Lattice gas on the ruby lattice, with a hard core, V₅, V₆ and V₇

The infinite ruby lattice has sites (−1,−1), (2,−1), (1,1), (3,1), (−1,2), (1,3), repeated with periods (5,0) and (0,5), with metric R² = x² + xy + y². Each site has an occupation n = 0 or 1, and H = Σ V nᵢnⱼ, counting each pair once, with couplings labelled by symmetry class. No two particles may form a pair of class 1, 2, 3 or 4.

class | R² | example | pairs per site
1 | 3 | (2,−1) to (1,1) | 1
2 | 4 | (1,1) to (3,1) | 1
3 | 7 | (4,−1) to (1,1) | 1
4 | 9 | (−2,1) to (1,1) | 1
5 | 12 | (−1,−1) to (1,1) | 1/2
6 | 13 | (1,1) to (4,2) | 2
7 | 19 | (1,−2) to (3,1) | 2

Bound the least energy per site E₀ at each density θ from 0 to close packing, for (V₅, V₆, V₇) = (20, 17, 6), (−20, 5, 9), (12, 5, −8) and (10, 9, 1).

With spatial averages θ = ⟨n⟩ and P = ⟨nᵢnⱼ⟩, the energy per site is E = (1/2)V₅P₅ + 2V₆P₆ + 2V₇P₇. An inequality that holds in every state of a small cluster can be averaged over all the cluster's symmetry images. That makes it a linear constraint on these moments in any configuration, periodic or not. Below, a, b, c, … are the values on a cluster's sites, in order, and brackets give the classes of their pairs. Coexisting domains of two structures attain the chord between their points (θ, E). Kanamori's method proves a chord to be E₀ by writing E minus the chord as a sum of nonnegative terms.

For (20, 17, 6), E = 10P₅ + 34P₆ + 12P₇. A search of periodic cells suggests these structures, with moments (θ, P₅, P₆, P₇):
I: the empty lattice; (0, 0, 0, 0); E = 0
II: particles only where x + y ≡ 3 mod 5 (6-site cell); (1/6, 0, 0, 0); E = 0
III: particles only at (−1,−3), (1,1), (2,4), (1,8), with periods (5,0), (−5,15) (18-site cell); (2/9, 1/9, 1/9, 0); E = 44/9
IV: particles only at (4,−3), (−7,1), (1,1), (6,1), (2,4), (1,8), with periods (5,5), (10,−10) (24-site cell); (1/4, 1/6, 1/8, 1/8); E = 89/12

Chord I–II is exact, as E = 10P₅ + 34P₆ + 12P₇ ≥ 0.
On the 6-site cluster a (2,−1), b (4,−1), c (1,1), d (3,1), e (−1,2), f (1,3) [ab, ac, ad, ae, bc, bd, cd, ce, cf, df, ef excluded; af, bf, de in class 6; be in 7], the integer N = a+b+c+d+e+f has ⟨N⟩ = 6θ and ⟨N²⟩ = 6θ + 6P₆ + 2P₇, so (N−1)(N−2) ≥ 0 gives L₁ = 1 − 6θ + 3P₆ + P₇ ≥ 0.
On the regular hexagon a (1,−2), b (−1,−1), c (2,−1), d (−2,1), e (1,1), f (−1,2) [ab, ac, ad, ae, bc, bd, bf, ce, cf, de, df, ef excluded; af, be, cd in 5], N = a+b+c+d+e+f has ⟨N⟩ = 6θ and ⟨N²⟩ = 6θ + 6P₅, so (N−1)(N−2) ≥ 0 gives L₂ = 1 − 6θ + 3P₅ ≥ 0.
Chord II–III is exact, as E − (88θ − 44/3) = (34/3)L₁ + (10/3)L₂ + (2/3)P₇ ≥ 0.
On (1,1), (4,2), (2,4) [bc excluded; ab, ac in 6], (b+c−a)(b+c−a−1) ≥ 0 gives L₃ = θ − 2P₆ ≥ 0.
Chord III–IV is exact, as E − (91θ − 46/3) = 12L₁ + (10/3)L₂ + L₃ ≥ 0.
On (2,−1), (1,1), (4,2) [ab excluded; bc in 6; ac in 7], (a+b−c)(a+b−c−1) ≥ 0 gives L₄ = θ − P₆ − P₇ ≥ 0.
Also 1/4 − θ = (1/4)L₁ + (1/4)L₃ + (1/4)L₄, so IV is close-packed.

So at chemical potential μ the ground state has θ = 1/6 for 0 < μ < 88 and θ = 2/9 for 88 < μ < 91. A linear program at fixed θ also bounds E₀, starting from the range that the one-site moment leaves each term alone (Fréchet's inequalities). The table gives its bound at the θ of II, III and IV as larger clusters are admitted, and the worst gap there, relative to |E| = 89/12 of IV.

θ | 1/6 | 2/9 | 1/4 | gap
each term alone (Fréchet) | 0 | 0 | 0 | 100%
plus L on ≤ 3 sites | 0 | 0 | 0 | 100%
plus L on ≤ 6 sites | 0 | 44/9 | 89/12 | 0

For (−20, 5, 9), E = −10P₅ + 10P₆ + 18P₇. The candidates are:
I: θ = 0, E = 0
V: particles only where y ≡ 2, 8 mod 10 (12-site cell); (1/6, 1/6, 0, 0); E = −5/3
III: θ = 2/9, E = 0
VI: particles only at (4,−3), (−1,−1), (1,1), (6,3), (2,4), (−2,6), with periods (10,0), (0,10) (24-site cell); (1/4, 1/4, 1/8, 1/8); E = 1

On (2,−1), (−2,1), (1,3) [ab in 5; ac in 6; bc in 7], (b+c−a)(b+c−a−1) ≥ 0 gives L₅ = θ − P₅ − P₆ + P₇ ≥ 0.
Chord I–V is exact, as E + 10θ = 10L₅ + 20P₆ + 8P₇ ≥ 0.
Chord V–III is exact, as E − (30θ − 20/3) = (20/3)L₁ + 10L₅ + (4/3)P₇ ≥ 0.
Chord III–VI is exact, as E − (36θ − 8) = 8L₁ + 2L₃ + 10L₅ ≥ 0.
So θ = 1/6 for −10 < μ < 30 and θ = 2/9 for 30 < μ < 36.

For (12, 5, −8), E = 6P₅ + 10P₆ − 16P₇. The candidates are:
I: θ = 0, E = 0
VII: particles only at (1,1), (8,1), (1,8), with periods (5,5), (−5,10) (18-site cell); (1/6, 0, 0, 1/6); E = −8/3
VIII: particles only at (4,−3), (−1,−1), (1,3), (−3,4), with periods (5,5), (−5,10) (18-site cell); (2/9, 1/9, 1/18, 1/6); E = −13/9
IV: θ = 1/4, E = 1/4

Chord I–VII is exact, as E + 16θ = 16L₄ + 6P₅ + 26P₆ ≥ 0.
On the sites of L₅, (a−b+c)(a−b+c−1) ≥ 0 gives L₆ = θ − P₅ + P₆ − P₇ ≥ 0.
Chord VII–VIII is exact, as E − (22θ − 19/3) = (19/3)L₂ + 3L₄ + 13L₆ ≥ 0.
Chord VIII–IV is exact, as E − (61θ − 15) = 13L₁ + 2L₂ + 29L₄ ≥ 0.
So θ = 1/6 for −16 < μ < 22 and θ = 2/9 for 22 < μ < 61.

For (10, 9, 1), E = 5P₅ + 18P₆ + 2P₇. The candidates are:
I: θ = 0, E = 0
II: θ = 1/6, E = 0
VIII: θ = 2/9, E = 17/9
IV: θ = 1/4, E = 10/3

Chord I–II is exact, as E = 5P₅ + 18P₆ + 2P₇ ≥ 0.
On a (1,−2), b (−1,−1), c (2,−1), d (4,−1), e (−2,1), f (1,1), g (3,1), k (−1,2), l (1,3), m (−1,4), add these lines, whose means follow the arrows:
  −(b + c + f + g + k + l) → −6θ
  bf → P₅
  cl + dl + gk + gm → 4P₆
  bg + bl − (am + de) → 0, in a further class 10, with R² = 28
Over 46 allowed states the least sum is −1, so L₇ = 1 − 6θ + P₅ + 4P₆ ≥ 0.
Chord II–VIII is exact, as E − (34θ − 17/3) = 2L₁ + (2/3)L₂ + 3L₇ ≥ 0.
Chord VIII–IV is exact, as E − (52θ − 29/3) = 8L₁ + (5/3)L₂ + 6L₄ ≥ 0.
So θ = 1/6 for 0 < μ < 34 and θ = 2/9 for 34 < μ < 52. At θ = 1/4 the linear program's bound, with Fréchet's inequalities always kept, drops from 10/3 to 7/3 without L₁, 5/2 without L₂ and 37/12 without L₄. No other single L matters there.

The searches whose results were kept took 0.09 s, with candidate clusters and inequalities already listed.